A particle in a polyomino of 13 squares with three partitions

· A B · · ·
C D E F G H
I J K L M ·

A to M are unit squares. Walls of zero thickness stand between C and D, between E and F and between F and G. Bound the lowest eigenvalue λ of the continuum −∇² in the lettered region, with ψ = 0 on its walls. Where is the coarse lower bound's slack?

Bounds are rounded outwards (lower ones down, upper ones up). Gaps come from the printed bounds.

Enlarging the region lowers λ, so the enclosing 6×3 box gives λ ≥ π²(1/36 + 1/9) ≥ 1.370. Rounding it into a disc of the same area 13 also lowers it (Faber–Krahn), so λ ≥ 2.4048²π/13 ≥ 1.397. Along a wall-to-wall chord of length ℓ, the kinetic energy is at least π²/ℓ² per unit probability. Summed over the axis-parallel chords through a point, 1/ℓ² is 1/25 + 1/9 = 34/225 in J and K; 1/25 + 1/4 = 29/100 in I, L and M; 1/9 + 1/4 = 13/36 in A, B, D and E; 1/4 + 1/4 = 1/2 in G; 1/4 + 1 = 5/4 in C, F and H. So λ ≥ 34π²/225 ≥ 1.491.

The inscribed 2×3 rectangle ABDEJK gives λ ≤ 13π²/36 ≤ 3.565. A better trial state mixes the normalized ground states of two rectangles, each extended by zero: u₁ on ABDEJK (2×3, level 3.565) and u₂ on IJKLM (5×1, level 10.27). Where they overlap, (∫uᵢuⱼ, ∫∇uᵢ·∇uⱼ) is (0.264, 0.394) for u₁u₂. These are rounded to the safe side, and ψ = 10u₁ + u₂ has ∫ψ² ≥ 106.28 and ∫|∇ψ|² ≤ 374.65, so λ ≤ 3.526.

Hersch's method gives each shared edge its own number p, and adds p∫ψ² over that edge to the energy on one side and −p∫ψ² on the other, which changes nothing in total. Each square then separates into intervals with these Robin coefficients at their ends (∞ at walls), and λ is at least the lowest square's level. The table gives each interval's two coefficients and its ground state, with rounded constants and coordinates measured within the square, and adds up the exact levels, each rounded down.

square | x ends: ground state | y ends: ground state | level ≥
A | (∞, 0.01): sin(1.58x) | (−0.74, ∞): sin(0.861(1−y)) | 2.48 + 0.74 = 3.22
B | (−0.01, ∞): sin(1.56(1−x)) | (−0.73, ∞): sin(0.876(1−y)) | 2.44 + 0.76 = 3.20
C | (∞, ∞): sin(πx) | (−2.61, ∞): sinh(2.58(1−y)) | 9.86 − 6.66 = 3.20
D | (∞, −0.01): sin(1.56x) | (0.15, 0.74): cos(0.873y − 0.17) | 2.44 + 0.76 = 3.20
E | (0.01, ∞): sin(1.58(1−x)) | (0.13, 0.73): cos(0.856y − 0.15) | 2.48 + 0.73 = 3.21
F | (∞, ∞): sin(πx) | (−2.61, ∞): sinh(2.58(1−y)) | 9.86 − 6.66 = 3.20
G | (∞, 2.61): sin(2.40x) | (−1.73, ∞): sinh(1.59(1−y)) | 5.75 − 2.54 = 3.21
H | (−2.61, ∞): sinh(2.58(1−x)) | (∞, ∞): sin(πy) | −6.66 + 9.86 = 3.20
I | (∞, −1.73): sinh(1.59x) | (∞, 2.61): sin(2.40y) | −2.54 + 5.75 = 3.21
J | (1.73, −0.01): sin(1.03x + 0.54) | (∞, −0.15): sin(1.47y) | 1.05 + 2.15 = 3.20
K | (0.01, 1.59): sin(1.01(1−x) + 0.57) | (∞, −0.13): sin(1.48y) | 1.02 + 2.20 = 3.22
L | (−1.59, 1.52): cosh(1.59(1−x) + 1.9) | (∞, 2.61): sin(2.40y) | −2.54 + 5.75 = 3.21
M | (−1.52, ∞): sinh(1.32(1−x)) | (∞, 1.73): sin(2.23y) | −1.74 + 4.97 = 3.23

Hence λ ≥ 3.20, set by B, C, D, F, H and J. Subdividing tightens this. Each row below uses the optimal p on its grid for the lower bound, and Rayleigh–Ritz with piecewise biquadratic functions for the upper one. Graded parts grow as 1:3:5:… from both ends.

parts per side | numbers p | functions | lower | upper | gap/upper | time
1 | 14 | 29 | 3.21 | 3.44 | 6.7% | 6 ms
2 equal | 80 | 161 | 3.27 | 3.40 | 3.8% | 10 ms
4 equal | 368 | 737 | 3.317 | 3.383 | 2.0% | 30 ms
8 equal | 1568 | 3137 | 3.342 | 3.376 | 1.0% | 0.1 s
8 graded | 1568 | 3137 | 3.356 | 3.372 | 0.47% | 0.1 s
16 graded | 6464 | 12929 | 3.3653 | 3.3698 | 0.13% | 0.5 s

The certificate's 3.20 closes 91% of the gap between the chords' 1.491 and the upper bound 3.3698.

With undivided squares, the best p makes all 13 levels equal, and their Lagrange multipliers act as probabilities. On the best trial state the 13 inequalities have a total slack of 3.3698 − 3.21 ≈ 0.16. The shares, uncertified, are:

square | multiplier | trial probability | slack
E | 27.3% | 28.5% | 7.2%
D | 27.2% | 28.5% | 6.7%
K | 14.5% | 13.1% | 36.9%
J | 14.1% | 13.0% | 34.4%
B, A (each) | 6.7% | 7.9% | 0.1%
L | 1.7% | 0.6% | 5.0%
I | 1.3% | 0.5% | 4.6%
F | 0.2% | <0.1% | 2.4%
C | 0.2% | <0.1% | 2.3%
the other three together | 0.1% | <0.1% | 0.3%